Raising a lower bound with dressed operators: 7 electrons in 5 orbitals of the radical [N]=CCl

The radical CHClN (SMILES [N]=CCl). Bond lengths in Å: C–Cl 1.76. We keep 7 electrons in 5 localized ROHF/def2-SVP orbitals of the doublet, and freeze the other 24. Filled in the mean field: 1 = σ(C–Cl), 2 = sp(N), 3 = p(Cl). Half filled: 4 = p(N). Empty: 5 = σ*(C–Cl).

Let a_p and b_p remove an up and a down electron from orbital p, and E_pq = a_p†a_q + b_p†b_q. Then H = Σ h_pq E_pq + ½ Σ (pq|rs) (E_pq E_rs − δ_qr E_ps) is defined by these rounded integrals, with h_pq = h_qp and (pq|rs) = (qp|rs) = (rs|pq). Any others are set to zero. That can drop small repulsion integrals, apart from their mean field, which we add to h. With that and the rounding, this H is only a model of the active space. Energies are in millihartree.
h11 = −3065, h22 = −2815, h33 = −2416, h44 = −2614, h55 = −2248, h12 = 23, h13 = 26, h14 = 33, h15 = −20, h23 = −11, h24 = 27, h25 = 10, h34 = −1, h35 = 2, h45 = −15
(11|11) = 625, (11|22) = 245, (11|33) = 428, (11|44) = 303, (11|55) = 541, (22|22) = 760, (22|33) = 175, (22|44) = 590, (22|55) = 287, (33|33) = 531, (33|44) = 217, (33|55) = 387, (44|44) = 611, (44|55) = 337, (55|55) = 532
(12|12) = 2, (13|13) = 28, (14|14) = 25, (15|15) = 129, (24|24) = 79, (25|25) = 12, (34|34) = 2, (35|35) = 18, (45|45) = 41
(11|12) = −4, (11|14) = 45, (11|15) = 33, (11|23) = 4, (11|24) = −5, (11|25) = −16, (11|34) = −2, (11|35) = −2, (11|45) = −49, (22|13) = −9, (22|14) = −61, (22|15) = 35, (22|23) = −5, (22|24) = −3, (22|25) = 25, (22|34) = 5, (22|35) = 2, (22|45) = 107, (33|12) = 2, (33|13) = 2, (33|14) = 50, (33|15) = −78, (33|23) = 3, (33|24) = −6, (33|25) = −11, (33|34) = −8, (33|35) = −3, (33|45) = −54, (44|12) = −2, (44|13) = −10, (44|14) = −60, (44|15) = 40, (44|23) = −2, (44|24) = −2, (44|25) = 13, (44|34) = 6, (44|35) = 2, (44|45) = 91, (55|12) = −5, (55|14) = 19, (55|15) = 66, (55|23) = 3, (55|25) = −10, (55|45) = −33
(12|15) = −6, (12|24) = −8, (12|25) = −2, (13|14) = 2, (13|24) = 2, (13|34) = 6, (13|35) = −19, (13|45) = −2, (14|15) = −29, (14|24) = −2, (14|25) = −5, (14|34) = −2, (14|45) = −25, (15|25) = −2, (15|34) = 4, (15|45) = 14, (24|25) = 27, (25|45) = 7, (34|35) = −5, (34|45) = 2

E₀ is the lowest energy of this finite-basis H for 7 electrons with total spin 1/2. ⟨H⟩ is linear in the moments γ_pq = ⟨E_pq⟩ and Γ(pq|rs) = ⟨E_pq E_rs⟩ − δ_qr γ_ps, the spin-free one- and two-electron reduced density matrices (RDMs). As H is real, we can take the state to be real, with γ_pq = γ_qp and Γ(pq|rs) = Γ(rs|pq) = Γ(qp|sr). Minimizing ⟨H⟩ over all values of the moments that meet a chosen set of necessary conditions is a semidefinite program, and gives a lower bound (the variational 2-RDM method, or bootstrap).

Our operators are the excitations E_pq, the triplet excitations M_pq = √6 b_p†a_q, the singlet pairs S_pq = b_q a_p + b_p a_q, the triplet pairs T_pq = √6 a_q a_p, the hole pairs S† and T†, and c_p = √2 a_p and c†. The square roots only clear fractions. Averaging a state over all directions of its spin leaves γ and Γ unchanged, so we always do so, for trial states too. Then γ and Γ determine the averages of our operators' products, through ⟨a_p†a_q⟩ = γ_pq/2, ⟨a_p†b_r†b_s a_q⟩ = [2Γ(pq|rs) + Γ(ps|rq)]/6 and ⟨a_p†a_r†a_s a_q⟩ = [Γ(pq|rs) − Γ(ps|rq)]/6, and the same with a and b exchanged.

The N-representability conditions that we impose are:
- Sum rules, two for the number of electrons and one for the total spin: Σ γ_pp = 7, Σ_r Γ(pq|rr) = 6γ_pq and Σ Γ(pq|qp) = −12.
- The square O†O has ⟨O†O⟩ ≥ 0 for every real combination O of the operators in a chosen basis, so that their moment matrix ⟨A†B⟩ is positive semidefinite. It has a block for each type of operator, and the constant 1 counts as type E. Complete blocks give the P (S, T), Q (S†, T†) and G (E, M) conditions.

For a cubic operator O, the three-body terms cancel in the anticommutator {O†, O} = O†O + OO†, which we take as its square. So ⟨{O†, O}⟩ ≥ 0 is one more condition on the same moments (Erdahl). Cubic operators in the basis get blocks of their own, with entries ⟨{A†, B}⟩. The blocks Ec and Ma hold the products E_pq c_r (spin 1/2) and M_pq a_r (spin 3/2), and if complete they give the T2 condition. Sc and Ta hold S_pq c_r (spin 1/2) and T_pq a_r (spin 3/2), and give T1. Not all are independent, as S_pq c_r + S_qr c_p + S_rp c_q = 0.

This H is small enough to diagonalize, so we do that first. To make a trial state, we take the main kets of the exact lowest state, and optimize and round their amplitudes. This trial state, which we don't normalize, gives an upper bound. In its kets, pq creates the singlet pair a_p†b_q† + a_q†b_p†, pp creates a_p†b_p†, and a lone p creates a_p†.
ψ = 1000|11 22 33 4⟩ − 83|22 33 55 4⟩ − 38|22 33 45 1⟩ − 24|22 33 44 5⟩ + 23|11 33 44 5⟩ − 16|15 22 33 4⟩ − 14|11 22 55 4⟩ + 13|22 33 55 1⟩ + 8|22 33 44 1⟩ − 7|11 33 55 4⟩ − 6|11 22 33 5⟩ − 6|11 22 44 5⟩ − 5|25 33 44 1⟩ + 4|11 33 55 2⟩ + 3|15 22 44 3⟩ + 2|11 22 45 3⟩
Its energy is U ≈ −11858.078, and its correlation energy, counted from its first ket, is 14.1. The orbitals hold 1.98, 2.00, 2.00, 1.00 and 0.02 electrons. By the gap we mean U minus the lower bound, and by a gain or loss a rise or fall of the lower bound. We also use E₀ to judge our progress and decide when to stop.

We start with every linear and quadratic operator in the basis. The bound is then −11858.874.

The solver's cost grows with the size of the moment matrix, so here we add dressed operators: fixed combinations of up to 7 terms, each of which takes only one row. To find candidates, we take the matrix that each cubic block would have if it were complete, as 1 − θ times its value at the minimizer plus θ times its value in ψ. We search it for small submatrices with a negative eigenvalue, and round the lowest eigenvectors of the most promising. There are three ways to use each: imposing only its own square, adding it to the basis as one operator, so that it can mix with the others in its block, and adding each of its terms separately. Each way includes the one before. At each step we try each candidate as one operator, and keep the one that gains most. Afterwards we compare the three ways for the winner and a random sample of the others. Choices are made before rounding, and ties or very near ties are broken arbitrarily. Gains, losses and computed bounds follow from the rounded gaps, so a very small gain or loss shows as zero. Moments, matrix entries, weights and other diagnostics are each rounded from unrounded values, so they can disagree in the last digits, or show as zero when small. Numbers are computed in floating point unless they are called proved. Proved bounds are rounded outwards, and the windows between them come from the printed numbers, as do percentages. By the minimizer we mean the optimal moments, taken near their analytic centre if they aren't unique.

The dual solution is a certificate: it writes ⟨H⟩ as the bound plus nonnegative terms, such as weighted squares. A term's slack is its value in ψ, so the slacks add up to the gap and show where the bound, or ψ, falls short. In a tight certificate, an operator's square can therefore have a large weight only if the operator nearly annihilates ψ. A certificate's split into squares isn't unique, so squares that we quote in different places can come from different splits. If a square averages to −v at the minimizer, forcing it up to zero should raise the bound by about kv²/2, where k is its stiffness. A new operator often gains more than that, since it allows other squares too. One extra solve gives the stiffness of every square: 1/k = gᵀ(∇²Φ)⁻¹g, where g is the gradient of that average with respect to the independent moments, and Φ = −μ Σ log det is the interior-point solver's barrier, summed over the blocks and scalar inequalities, at the central path's point with μ = gap/200.

Step 1. The gap is 0.796. We try 13 candidates, and show 5.
Terms with most slack, taking at most one from each block: the square of M55 − 0.57 M15 + 0.49 M31 + 0.42 M22 + … with weight 30 has 0.26; the square of E44 + 0.62 E45 − 0.42 E14 − 1 + … with weight 122 has 0.12; the square of S15† + 0.78 S24† + 0.5 S22† − 0.36 S25† + … with weight 68 has 0.07.
The minimizer has Γ(14|45) = 0.069 (0.059 in ψ; coefficient −50 in ⟨H⟩, counting every term with this moment). For A = E41c5, B = E45c1, C = E41c1 and D = E45c5,
⟨{A†, A}⟩ = 2γ44 + Γ(11|55) + 2Γ(14|41) − Γ(44|55) = 0.0009
⟨{A†, B}⟩ = −γ44 − Γ(14|41) + Γ(15|51) − Γ(45|54) = −0.0042, ⟨{B†, B}⟩ = 2γ44 − Γ(11|44) + Γ(11|55) + 2Γ(45|54) = 0.009
⟨{A†, C}⟩ = Γ(11|15) − Γ(14|45) − Γ(15|44) = −0.068, ⟨{B†, C}⟩ = Γ(11|15) + Γ(14|45) = 0.076, ⟨{C†, C}⟩ = γ44 + Γ(11|11) − Γ(11|44) = 1.00
⟨{A†, D}⟩ = Γ(14|45) + Γ(15|55) = 0.069, ⟨{B†, D}⟩ = −Γ(14|45) − Γ(15|44) + Γ(15|55) = −0.075, ⟨{C†, D}⟩ = Γ(15|15) = −0.17, ⟨{D†, D}⟩ = γ44 − Γ(44|55) + Γ(55|55) = 1.00
So O = A − 0.5B + 0.1C − 0.1D has ⟨{O†, O}⟩ = −0.012, against 0.0052 in ψ.
θ | O | ⟨{O†, O}⟩ | in ψ | k | kv²/2 | gain from its square | as one operator | as separate terms
0.7 | E41c5 − 0.5 E45c1 + 0.3 E51c5 + 0.2 E55c5 + 0.1 E41c1 − 0.08 E45c5 | −0.015 | 0.0027 | 2300 | 0.26 | 0.204 | 0.204 | 0.287
0.7 | E41c5 − 0.6 E45c1 + 0.3 E51c5 + 0.1 E41c1 − 0.1 E45c5 | −0.015 | 0.0041 | 1800 | 0.20 | 0.204 | 0.204 | 0.263
0 | E41c5 − 0.5 E45c1 + 0.1 E41c1 − 0.1 E45c5 | −0.012 | 0.0052 | 2100 | 0.15 | 0.135 | 0.135 | 0.201
0.7 | M54a5 + 0.7 M51a5 + 0.1 M52a5 + 0.04 M44a5 + 0.03 M14a5 − 0.01 M51a4 | −0.012 | 0.0027 | 1900 | 0.14 | 0.107 | 0.107 | 0.168
0.7 | S14c5 − 0.7 S45c1 − 0.05 S11c4 + 0.05 S55c4 − 0.01 S22c1 | −0.017 | 0.0026 | 2000 | 0.29 | 0.272 | 0.272 | 0.317
We keep S14c5 − 0.7 S45c1 − 0.05 S11c4 + 0.05 S55c4 − 0.01 S22c1. To see why S14c5 and S11c4 go together, note that S14c5|22 33 45 1⟩ = −0.5 S11c4|11 22 33 4⟩ and S14c5|15 22 33 4⟩ = −0.5 S11c4|11 22 33 4⟩. In ψ, |22 33 45 1⟩, |15 22 33 4⟩ and |11 22 33 4⟩ have amplitudes −38, −16 and 1000, so they cancel in S14c5 − 0.027 S11c4. Its square averages to 0.0041 in ψ, against 0.0074 for S14c5 alone.

Step 2. The gap is 0.524. We try 12 candidates, and show 4.
Slack in each block or other part of the certificate, leaving out any that rounds to zero: E 0.14, M 0.11, S 0.03, S† 0.17, T† 0.01, Sc 0.06.
Terms with most slack: the square of E44 + 0.59 E45 + 0.4 E22 − 1.3 + … with weight 166 has 0.09; the square of M15 + 0.19 M22 − 0.15 M11 − 0.12 M14 + … with weight 157 has 0.08.
For A = M11a4 and B = M14a5,
⟨{A†, A}⟩ = 3γ11 − 3Γ(11|11) − Γ(11|44) − 2Γ(14|41) = −0.0011
⟨{A†, B}⟩ = 3Γ(11|15) + Γ(14|45) − Γ(15|44) = 0.07, ⟨{B†, B}⟩ = 3γ11 − 2Γ(11|44) − 2Γ(11|55) − Γ(14|41) − Γ(15|51) + Γ(44|55) − Γ(45|54) = 2.99
So O = A − 0.02B has ⟨{O†, O}⟩ = −0.0027, against 0.0021 in ψ.
θ | O | ⟨{O†, O}⟩ | in ψ | k | kv²/2 | gain from its square | as one operator | as separate terms
0.7 | E54c5 + 0.5 E55c4 − 0.05 E51c4 − 0.04 E14c5 − 0.04 E54c1 + 0.02 E52c2 | −0.0056 | 0.0015 | 2000 | 0.031 | 0.034 | 0.034 | 0.034
0 | M11a4 − 0.02 M14a5 | −0.0027 | 0.0021 | 2700 | 0.010 | 0.012 | 0.012 | 0.012
0.7 | M11a4 − 0.4 M11a5 + 0.03 M51a4 − 0.02 M14a5 − 0.02 M41a4 | −0.0059 | 0.00035 | 2700 | 0.047 | 0.043 | 0.043 | 0.052
0.7 | M11a4 + 0.2 M41a5 − 0.02 M14a5 + 0.02 M51a4 | −0.0043 | 0.00060 | 2700 | 0.025 | 0.026 | 0.026 | 0.027
We keep M11a4 − 0.4 M11a5 + 0.03 M51a4 − 0.02 M14a5 − 0.02 M41a4. Note that M11a5|22 33 45 1⟩ = M41a4|11 22 33 4⟩. These kets have amplitudes −38 and 1000 in ψ, so they cancel in M11a5 + 0.038 M41a4. Its square averages to 0.0044 in ψ, against 0.0094 for M11a5 alone.

Step 3. The gap is 0.481. We try 14 candidates, and show 5.
θ | O | ⟨{O†, O}⟩ | in ψ | k | kv²/2 | gain from its square | as one operator | as separate terms
0 | E54c4 − 0.6 E44c5 + 0.6 E55c5 + 0.3 E11c5 − 0.1 E54c5 | −0.0012 | 0.0042 | 4200 | 0.003 | 0.003 | 0.003 | 0.004
0.7 | M12a5 + 0.3 M21a2 − 0.26 M21a4 + 0.086 M51a2 + 0.04 M42a4 − 0.024 M41a2 − 0.01 M52a4 | −0.0020 | 0.00041 | 12000 | 0.024 | 0.027 | 0.027 | 0.032
0.7 | M12a5 − 0.24 M21a4 + 0.085 M51a2 + 0.04 M42a4 − 0.024 M41a2 − 0.013 M52a4 | −0.0015 | 0.00037 | 15000 | 0.017 | 0.023 | 0.023 | 0.026
0 | S55c2 + 0.6 S44c2 + 0.08 S11c2 + 0.03 S14c2 + 0.02 S33c2 | −0.0041 | 0.0024 | 3100 | 0.026 | 0.023 | 0.036 | 0.052
0.7 | S44c2 + S55c2 + 0.6 S45c2 + 0.08 S11c2 + 0.01 S33c2 | −0.0053 | 0.00082 | 1200 | 0.017 | 0.015 | 0.046 | 0.060
We keep S44c2 + S55c2 + 0.6 S45c2 + 0.08 S11c2 + 0.01 S33c2. Note that S55c2|22 33 55 4⟩ = S11c2|11 22 33 4⟩. These kets have amplitudes −83 and 1000 in ψ, so they cancel in S55c2 + 0.083 S11c2. Its square averages to 0.0030 in ψ, against 0.057 for S55c2 alone.

Step 4. The gap is 0.435. We try 13 candidates, and show 6.
The minimizer has Γ(11|24) = −0.004 (0.000 in ψ; coefficient −10 in ⟨H⟩). For A = S14c5, B = S12c5, C = S11c4 and D = S55c4,
⟨{A†, A}⟩ = 4 − 2γ11 − 2γ44 − 2γ55 + 2Γ(11|44) + Γ(11|55) + 2Γ(14|41) + Γ(44|55) = 0.00629
⟨{A†, B}⟩ = −2γ24 + 2Γ(11|24) + 2Γ(12|41) + Γ(24|55) = −0.00156, ⟨{B†, B}⟩ = 4 − 2γ11 − 2γ22 − 2γ55 + 2Γ(11|22) + Γ(11|55) + 2Γ(12|21) + Γ(22|55) = 0.0027
⟨{A†, C}⟩ = 2γ15 − 2Γ(11|15) + 2Γ(14|45) = 0.118, ⟨{B†, C}⟩ = 2Γ(12|45) = 0.002, ⟨{C†, C}⟩ = 8 − 8γ11 − 4γ44 + 4Γ(11|11) + 4Γ(11|44) = 3.99
⟨{A†, D}⟩ = 2γ15 − 2Γ(14|45) − 2Γ(15|44) − 2Γ(15|55) = −0.118, ⟨{B†, D}⟩ = −2Γ(14|25) − 2Γ(15|24) = −0.015, ⟨{C†, D}⟩ = 4Γ(15|15) = −0.66, ⟨{D†, D}⟩ = 8 − 4γ44 − 8γ55 + 4Γ(44|55) + 4Γ(55|55) = 3.99
So O = A + 0.6B − 0.03C + 0.03D has ⟨{O†, O}⟩ = −0.0010, against 0.0030 in ψ.
θ | O | ⟨{O†, O}⟩ | in ψ | k | kv²/2 | gain from its square | as one operator | as separate terms
0 | E21c2 + 0.5 E22c1 | −0.00037 | 0.00010 | 60000 | 0.004 | 0.005 | 0.005 | 0.005
0 | M12a5 + 0.8 M21a2 − 0.4 M21a4 − 0.1 M12a4 + 0.09 M51a2 + 0.04 M42a4 − 0.03 M41a2 | −0.0024 | 0.0020 | 2800 | 0.008 | 0.009 | 0.009 | 0.012
0.7 | M12a5 + 0.6 M21a2 − 0.3 M21a4 + 0.086 M51a2 + 0.04 M42a4 − 0.024 M41a2 − 0.01 M52a4 | −0.0019 | 0.00051 | 5900 | 0.011 | 0.011 | 0.012 | 0.014
0 | S45c1 − S55c1 − 0.8 S14c5 − 0.5 S12c5 + 0.06 S11c4 − 0.04 S55c4 − 0.02 S33c1 | −0.0071 | 0.0038 | 620 | 0.016 | 0.016 | 0.019 | 0.044
0.7 | S55c1 − 0.53 S45c1 + 0.2 S44c1 − 0.03 S11c4 + 0.02 S33c1 + 0.01 S24c1 | −0.0026 | 0.00051 | 4700 | 0.016 | 0.016 | 0.017 | 0.041
0 | S14c5 + 0.6 S12c5 − 0.03 S11c4 + 0.03 S55c4 | −0.0010 | 0.0030 | 3100 | 0.002 | 0.001 | 0.008 | 0.014
We keep S45c1 − S55c1 − 0.8 S14c5 − 0.5 S12c5 + 0.06 S11c4 − 0.04 S55c4 − 0.02 S33c1. Note that S55c1|11 22 55 4⟩ = S33c1|11 22 33 4⟩. These kets have amplitudes −14 and 1000 in ψ, so they cancel in S55c1 + 0.014 S33c1. Its square averages to 0.0014 in ψ, against 0.0030 for S55c1 alone.

Step 5. The gap is 0.416. We try 15 candidates, and show 5.
θ | O | ⟨{O†, O}⟩ | in ψ | k | kv²/2 | gain from its square | as one operator | as separate terms
0.7 | E14c1 + 0.5 E11c4 + 0.05 E55c1 − 0.04 E15c4 − 0.03 E14c5 − 0.03 E54c1 + 0.01 E51c4 | −0.0024 | 0.00034 | 15000 | 0.043 | 0.044 | 0.044 | 0.046
0.7 | E14c1 + 0.5 E11c4 − 0.1 E51c5 − 0.04 E15c4 − 0.04 E54c1 − 0.03 E14c5 | −0.0022 | 0.00053 | 15000 | 0.036 | 0.040 | 0.040 | 0.042
0 | M12a5 + 0.5 M22a4 − 0.3 M21a4 + 0.08 M51a2 + 0.04 M42a4 − 0.03 M41a2 − 0.01 M52a4 | −0.0014 | 0.00071 | 12000 | 0.012 | 0.014 | 0.016 | 0.026
0.7 | S55c1 + 0.1 S44c1 − 0.015 S11c4 + 0.015 S33c1 + 0.01 S22c1 + 0.01 S24c1 − 0.01 S55c4 | −0.0010 | 0.00014 | 9400 | 0.005 | 0.005 | 0.005 | 0.041
0.7 | S55c1 + 0.015 S33c1 − 0.013 S11c4 + 0.01 S24c1 − 0.01 S55c4 + 0.008 S22c1 | −0.00049 | 0.000035 | 8800 | 0.001 | 0.001 | 0.003 | 0.024
We keep E14c1 + 0.5 E11c4 + 0.05 E55c1 − 0.04 E15c4 − 0.03 E14c5 − 0.03 E54c1 + 0.01 E51c4. Note that E14c1|11 22 33 4⟩ = −0.5 E11c4|11 22 33 4⟩. So this ket of ψ is annihilated by E14c1 + 0.5 E11c4. Its square averages to 0.007 in ψ, against 2.0 for E14c1 alone.

Step 6. The gap is 0.372. We try 11 candidates, and show 6.
Terms with most slack: the square of S14c5 − 0.85 S45c1 − 0.47 S44c2 − 0.47 S55c2 + … with weight 21 has 0.06; the square of E44 + 0.55 E45 − 0.38 E21 − 1.16 + … with weight 98 has 0.06; the square of S24† + S22† − 0.49 S12† + 0.39 S11† + … with weight 89 has 0.05.
For A = E21c2 and B = E22c1,
⟨{A†, A}⟩ = 2γ22 + Γ(11|22) + 2Γ(12|21) − Γ(22|22) = 1.99799
⟨{A†, B}⟩ = −γ22 − Γ(22|22) = −3.99647, ⟨{B†, B}⟩ = 2γ22 + 2Γ(22|22) = 7.9929
So O = A + 0.5B has ⟨{O†, O}⟩ = −0.00026, against 0.00010 in ψ.
θ | O | ⟨{O†, O}⟩ | in ψ | k | kv²/2 | gain from its square | as one operator | as separate terms
0 | E21c2 + 0.5 E22c1 | −0.00026 | 0.00010 | 44000 | 0.001 | 0.001 | 0.001 | 0.008
0 | E45c1 − 0.06 E41c1 + 0.06 E45c5 + 0.02 E15c5 + 0.01 E44c1 | −0.00051 | 0.0011 | 18000 | 0.002 | 0.003 | 0.003 | 0.013
0 | M22a5 − 0.01 M52a4 | −0.00041 | 0.00011 | 27000 | 0.002 | 0.002 | 0.009 | 0.009
0 | M12a5 + 0.5 M22a4 − 0.3 M21a4 + 0.08 M51a2 + 0.04 M42a4 − 0.02 M41a2 − 0.01 M52a4 | −0.0017 | 0.00065 | 13000 | 0.019 | 0.024 | 0.025 | 0.034
0.7 | M12a5 + 0.7 M22a4 − 0.25 M21a4 + 0.08 M51a2 + 0.038 M42a4 − 0.024 M41a2 − 0.013 M52a4 | −0.0021 | 0.00042 | 12000 | 0.026 | 0.030 | 0.030 | 0.034
0 | M22a4 − 0.7 M22a5 + 0.2 M52a5 + 0.06 M12a5 | −0.00055 | 0.00033 | 14000 | 0.002 | 0.002 | 0.007 | 0.008
We keep M12a5 + 0.7 M22a4 − 0.25 M21a4 + 0.08 M51a2 + 0.038 M42a4 − 0.024 M41a2 − 0.013 M52a4. Since M21a4 puts an electron into the nearly full sp(N), and its adjoint puts an electron into the nearly full σ(C–Cl), both nearly annihilate ψ, and its square averages to only 0.026 there.

Step 7. The gap is 0.342. We try 7 candidates, and show 4.
θ | O | ⟨{O†, O}⟩ | in ψ | k | kv²/2 | gain from its square | as one operator | as separate terms
0 | E45c1 − 0.06 E41c1 + 0.06 E45c5 + 0.02 E15c5 + 0.01 E44c1 | −0.00051 | 0.0011 | 17000 | 0.002 | 0.003 | 0.003 | 0.015
0 | M11a4 − 0.45 M11a5 − 0.03 M41a4 + 0.03 M51a4 − 0.01 M14a5 | −0.00038 | 0.00045 | 120000 | 0.009 | 0.010 | 0.014 | 0.016
0.7 | M11a4 − 0.4 M11a5 + 0.1 M11a2 + 0.026 M51a4 − 0.025 M41a4 − 0.017 M14a5 − 0.004 M41a2 | −0.00062 | 0.00019 | 140000 | 0.027 | 0.023 | 0.023 | 0.028
0 | S45c1 − 0.3 S14c5 + 0.16 S44c1 + 0.04 S11c4 − 0.04 S55c4 + 0.01 S22c1 + 0.01 S34c1 | −0.0011 | 0.0015 | 17000 | 0.010 | 0.009 | 0.022 | 0.037
We keep M11a4 − 0.4 M11a5 + 0.1 M11a2 + 0.026 M51a4 − 0.025 M41a4 − 0.017 M14a5 − 0.004 M41a2.

Step 8. The gap is 0.319. We try 5 candidates, and show 4.
θ | O | ⟨{O†, O}⟩ | in ψ | k | kv²/2 | gain from its square | as one operator | as separate terms
0 | E45c1 − 0.06 E41c1 + 0.06 E45c5 + 0.02 E15c5 + 0.01 E43c1 + 0.01 E44c1 | −0.00047 | 0.0012 | 15000 | 0.002 | 0.002 | 0.003 | 0.013
0 | M12a5 + 0.6 M21a2 − 0.3 M21a4 + 0.09 M51a2 + 0.04 M42a4 − 0.027 M41a2 − 0.014 M52a4 | −0.00053 | 0.00061 | 10000 | 0.001 | 0.002 | 0.008 | 0.014
0 | S45c1 − 0.3 S14c5 + 0.2 S44c1 + 0.04 S11c4 − 0.04 S55c4 + 0.015 S22c1 + 0.01 S34c1 | −0.00090 | 0.0016 | 14000 | 0.006 | 0.006 | 0.021 | 0.029
0 | S45c1 + 0.03 S11c4 − 0.03 S55c4 + 0.01 S22c1 + 0.01 S34c1 | −0.00039 | 0.00077 | 24000 | 0.002 | 0.002 | 0.017 | 0.028
We keep S45c1 − 0.3 S14c5 + 0.2 S44c1 + 0.04 S11c4 − 0.04 S55c4 + 0.015 S22c1 + 0.01 S34c1. Since S14c5 takes an electron from the nearly empty σ*(C–Cl), and its adjoint puts an electron into the nearly full σ(C–Cl), both nearly annihilate ψ, and its square averages to only 0.0074 there.

Step 9. The gap is 0.298. We try 6 candidates, and show 5.
Slack by part: E 0.091, M 0.038, S 0.004, S† 0.071, T† 0.006, Ec 0.019, Ma 0.016, Sc 0.053.
θ | O | ⟨{O†, O}⟩ | in ψ | k | kv²/2 | gain from its square | as one operator | as separate terms
0 | E41c5 − 0.7 E45c1 + 0.3 E51c5 + 0.24 E55c5 + 0.1 E41c1 − 0.1 E45c5 − 0.02 E15c1 | −0.00027 | 0.0029 | 6000 | <0.001 | 0.000 | 0.015 | 0.017
0 | M12a5 + 0.6 M21a2 − 0.3 M21a4 + 0.09 M51a2 + 0.042 M42a4 − 0.027 M41a2 − 0.014 M52a4 | −0.00055 | 0.00065 | 12000 | 0.002 | 0.002 | 0.009 | 0.014
0 | S55c1 + 0.02 S24c1 + 0.02 S33c1 − 0.02 S55c4 − 0.015 S11c4 + 0.01 S22c1 | −0.00067 | 0.0011 | 12000 | 0.003 | 0.003 | 0.007 | 0.016
0.7 | S55c1 + 0.1 S44c1 − 0.015 S11c4 + 0.015 S33c1 + 0.01 S24c1 − 0.01 S55c4 + 0.008 S22c1 | −0.00078 | 0.000076 | 16000 | 0.005 | 0.005 | 0.006 | 0.022
0.7 | S55c1 + 0.015 S33c1 − 0.014 S11c4 + 0.01 S24c1 − 0.01 S55c4 + 0.008 S22c1 | −0.00048 | 0.000032 | 14000 | 0.002 | 0.002 | 0.003 | 0.016
We keep E41c5 − 0.7 E45c1 + 0.3 E51c5 + 0.24 E55c5 + 0.1 E41c1 − 0.1 E45c5 − 0.02 E15c1.

Step 10. The gap is 0.283. We try 5 candidates.
θ | O | ⟨{O†, O}⟩ | in ψ | k | kv²/2 | gain from its square | as one operator | as separate terms
0 | M12a5 + 0.5 M21a2 − 0.3 M21a4 + 0.09 M51a2 + 0.04 M42a4 − 0.027 M41a2 − 0.014 M52a4 | −0.00064 | 0.00061 | 14000 | 0.003 | 0.003 | 0.009 | 0.015
0.7 | S55c1 + 0.1 S44c1 − 0.015 S11c4 + 0.015 S33c1 + 0.01 S24c1 − 0.01 S55c4 + 0.008 S22c1 | −0.00071 | 0.000076 | 18000 | 0.005 | 0.005 | 0.005 | 0.018
0.7 | S55c1 + 0.015 S33c1 − 0.014 S11c4 + 0.01 S24c1 − 0.01 S55c4 + 0.008 S22c1 | −0.00055 | 0.000032 | 16000 | 0.002 | 0.003 | 0.004 | 0.015
0 | S55c1 + 0.2 S44c1 − 0.02 S11c4 + 0.02 S24c1 + 0.02 S33c1 − 0.02 S55c4 + 0.01 S22c1 | −0.0011 | 0.0011 | 13000 | 0.008 | 0.007 | 0.008 | 0.018
0 | S55c1 − 0.4 S45c1 − 0.03 S11c4 + 0.02 S24c1 + 0.02 S33c1 + 0.006 S22c1 | −0.0010 | 0.00079 | 14000 | 0.007 | 0.006 | 0.007 | 0.014
We keep M12a5 + 0.5 M21a2 − 0.3 M21a4 + 0.09 M51a2 + 0.04 M42a4 − 0.027 M41a2 − 0.014 M52a4.

Step 11. The gap is 0.274. We try 5 candidates.
Terms with most slack: the square of S45c1 − 0.43 S14c5 + 0.4 S44c2 + 0.4 S55c2 + … with weight 26 has 0.045; the square of E25 − 0.84 E44 − 0.43 E45 + 1.21 + … with weight 58 has 0.032.
θ | O | ⟨{O†, O}⟩ | in ψ | k | kv²/2 | gain from its square | as one operator | as separate terms
0 | M11a5 − 0.7 M11a4 + 0.6 M41a5 + 0.1 M21a4 + 0.05 M41a4 − 0.03 M51a4 + 0.01 M41a2 | −0.00020 | 0.0013 | 5000 | <0.001 | 0.000 | 0.003 | 0.009
0 | S55c1 + 0.3 S44c1 − 0.02 S11c4 + 0.02 S24c1 + 0.02 S33c1 − 0.02 S55c4 + 0.01 S22c1 | −0.0012 | 0.0013 | 12000 | 0.009 | 0.008 | 0.012 | 0.024
0 | S55c1 − 0.43 S45c1 − 0.03 S11c4 + 0.02 S24c1 + 0.02 S33c1 + 0.01 S22c1 | −0.00088 | 0.0012 | 15000 | 0.006 | 0.006 | 0.007 | 0.016
0.7 | S55c1 − 0.4 S45c1 + 0.1 S44c1 − 0.025 S11c4 + 0.016 S33c1 + 0.01 S24c1 + 0.004 S22c1 | −0.0010 | 0.00017 | 20000 | 0.010 | 0.010 | 0.010 | 0.023
0.7 | S55c1 − 0.3 S45c1 − 0.024 S11c4 + 0.016 S33c1 + 0.01 S24c1 + 0.004 S22c1 | −0.00067 | 0.00010 | 20000 | 0.004 | 0.005 | 0.007 | 0.016
We keep S55c1 + 0.3 S44c1 − 0.02 S11c4 + 0.02 S24c1 + 0.02 S33c1 − 0.02 S55c4 + 0.01 S22c1.

Step 12. The gap is 0.262. We try 4 candidates.
θ | O | ⟨{O†, O}⟩ | in ψ | k | kv²/2 | gain from its square | as one operator | as separate terms
0 | E45c1 − 0.5 E41c5 − 0.3 E51c5 − 0.2 E55c5 − 0.1 E21c1 − 0.08 E41c1 + 0.07 E45c5 | −0.00039 | 0.0019 | 7300 | 0.001 | 0.001 | 0.008 | 0.010
0 | E45c1 − 0.44 E41c5 − 0.3 E51c5 − 0.2 E55c5 − 0.08 E41c1 + 0.07 E45c5 | −0.00017 | 0.0018 | 9500 | <0.001 | 0.000 | 0.005 | 0.007
0 | M22a5 + 0.4 M23a5 − 0.2 M33a5 − 0.1 M52a5 + 0.01 M42a3 − 0.01 M52a4 + 0.004 M52a3 | −0.00010 | 0.00023 | 12000 | <0.001 | 0.000 | 0.002 | 0.003
0 | S45c1 − 0.35 S11c5 + 0.2 S55c1 + 0.06 S33c5 − 0.04 S55c4 + 0.02 S11c4 + 0.014 S22c1 | −0.00017 | 0.0010 | 10000 | <0.001 | 0.000 | 0.010 | 0.016
We keep S45c1 − 0.35 S11c5 + 0.2 S55c1 + 0.06 S33c5 − 0.04 S55c4 + 0.02 S11c4 + 0.014 S22c1.

Step 13. The gap is 0.252. We try 3 candidates.
θ | O | ⟨{O†, O}⟩ | in ψ | k | kv²/2 | gain from its square | as one operator | as separate terms
0 | E45c1 − 0.27 E11c1 + 0.14 E22c1 + 0.056 E45c5 − 0.05 E41c1 + 0.008 E43c1 + 0.004 E52c1 | −0.00014 | 0.00088 | 23000 | <0.001 | 0.000 | 0.004 | 0.022
0 | E45c1 − 0.27 E11c1 + 0.14 E22c1 + 0.056 E45c5 − 0.053 E41c1 + 0.008 E43c1 | −0.000077 | 0.00087 | 25000 | <0.001 | 0.000 | 0.001 | 0.007
0 | M11a5 − 0.9 M11a4 + 0.7 M41a5 − 0.3 M51a5 + 0.05 M41a4 − 0.04 M51a4 − 0.02 M44a5 | −0.00046 | 0.0011 | 3100 | <0.001 | 0.000 | 0.003 | 0.009
We keep E45c1 − 0.27 E11c1 + 0.14 E22c1 + 0.056 E45c5 − 0.05 E41c1 + 0.008 E43c1 + 0.004 E52c1.

Step 14. The gap is 0.248. We try 3 candidates.
For A = E34c3 and B = E33c4,
⟨{A†, A}⟩ = 2γ33 − Γ(33|33) + Γ(33|44) + 2Γ(34|43) = 1.999029
⟨{A†, B}⟩ = −γ33 − Γ(33|33) = −3.998162, ⟨{B†, B}⟩ = 2γ33 + 2Γ(33|33) = 7.99632
So O = A + 0.5B has ⟨{O†, O}⟩ = −0.000053, against 0.000039 in ψ.
θ | O | ⟨{O†, O}⟩ | in ψ | k | kv²/2 | gain from its square | as one operator | as separate terms
0 | E34c3 + 0.5 E33c4 | −0.000053 | 0.000039 | 55000 | <0.001 | 0.000 | 0.001 | 0.001
0 | M11a5 − 0.8 M11a4 + 0.6 M41a5 − 0.5 M22a5 + 0.25 M21a5 + 0.05 M41a4 − 0.04 M51a4 | −0.00052 | 0.0014 | 5000 | 0.001 | 0.001 | 0.006 | 0.011
0 | M11a5 − 0.9 M11a4 + 0.6 M41a5 + 0.2 M21a5 + 0.05 M41a4 − 0.04 M51a4 | −0.00027 | 0.0013 | 5200 | <0.001 | 0.000 | 0.004 | 0.010
We keep M11a5 − 0.8 M11a4 + 0.6 M41a5 − 0.5 M22a5 + 0.25 M21a5 + 0.05 M41a4 − 0.04 M51a4.

Step 15. The gap is 0.242. We try 2 candidates.
θ | O | ⟨{O†, O}⟩ | in ψ | k | kv²/2 | gain from its square | as one operator | as separate terms
0 | M12a5 + 0.4 M22a3 − 0.25 M21a4 + 0.085 M51a2 + 0.04 M42a4 − 0.024 M41a2 − 0.013 M52a4 | −0.00013 | 0.00041 | 34000 | <0.001 | 0.000 | 0.002 | 0.006
0 | S44c2 + S55c2 + 0.8 S15c2 + 0.8 S45c2 + 0.07 S11c2 + 0.015 S33c2 − 0.01 S22c4 | −0.00053 | 0.0014 | 1200 | <0.001 | 0.000 | 0.001 | 0.004
We keep M12a5 + 0.4 M22a3 − 0.25 M21a4 + 0.085 M51a2 + 0.04 M42a4 − 0.024 M41a2 − 0.013 M52a4.

Step 16. The gap is 0.240. We try 1 candidate.
θ | O | ⟨{O†, O}⟩ | in ψ | k | kv²/2 | gain from its square | as one operator | as separate terms
0 | S44c2 + 0.8 S55c2 + 0.65 S45c2 + 0.06 S11c2 − 0.01 S22c4 + 0.01 S33c2 − 0.01 S55c4 | −0.00057 | 0.00082 | 2600 | <0.001 | 0.000 | 0.005 | 0.007
We keep S44c2 + 0.8 S55c2 + 0.65 S45c2 + 0.06 S11c2 − 0.01 S22c4 + 0.01 S33c2 − 0.01 S55c4.

With 16 dressed operators, the bound is −11858.313 and the gap is 0.235. We stop here, because our limited search finds no candidate that gains much, though a wider one might. The operators' squares alone would leave a gap of 0.310, and their separate terms (55 operators) would leave 0.195.
For comparison, a greedy search with up to 16 plain operators, which also adds many operators at once and prunes them, picks these, with the gap after each: S11c4, S14c5, S45c1 and S55c4 → 0.549; S22c1 → 0.479; S24c1, S33c1, S44c1 and S55c1 → 0.403; S12c5, S44c2 and S45c2 → 0.372; S34c1 → 0.362; S11c5 → 0.356; S33c5 → 0.350. It takes one more step, to a gap of 0.346 with 16 operators added in all, but we undo it because it gains less per operator than this search's threshold for a last step, about 1.4% of the gap. For the dressed operators the threshold was 0.5%, so the comparison isn't on equal terms.

Completing every cubic block would leave a gap of 0.031.

The sum-of-squares certificate for the conditions that we chose, rounded to rational numbers and verified in exact arithmetic, proves E₀ ≥ −11858.314. These are some of its main squares:
weight | operator | slack
201 | S22† + 0.1 S44† + 0.05 S45† + 0.04 S25† + … | 0.011
186 | E15 − 0.1 E31 + 0.09 E25 − 0.35 + … | 0.016
181 | S11† + 0.08 S55† + 0.08 S35† − 0.08 S25† + … | 0.003
99 | E44 + 0.47 E22 + 0.42 E45 − 1.69 + … | 0.023
32 | M15 − 0.36 M25 + 0.1 M31 + 0.09 M22 + … | 0.009
21 | S45c1 − 0.88 S55c1 + 0.36 S44c2 + 0.28 S55c2 + … | 0.029

With the trial state, we have proved −11858.314 ≤ E₀ ≤ −11858.078, a window of 0.236, or 1.7% of ψ's correlation energy. Our earlier diagonalization gave E₀ ≈ −11858.093, so the lower bound is off by 0.221 and the upper by 0.015.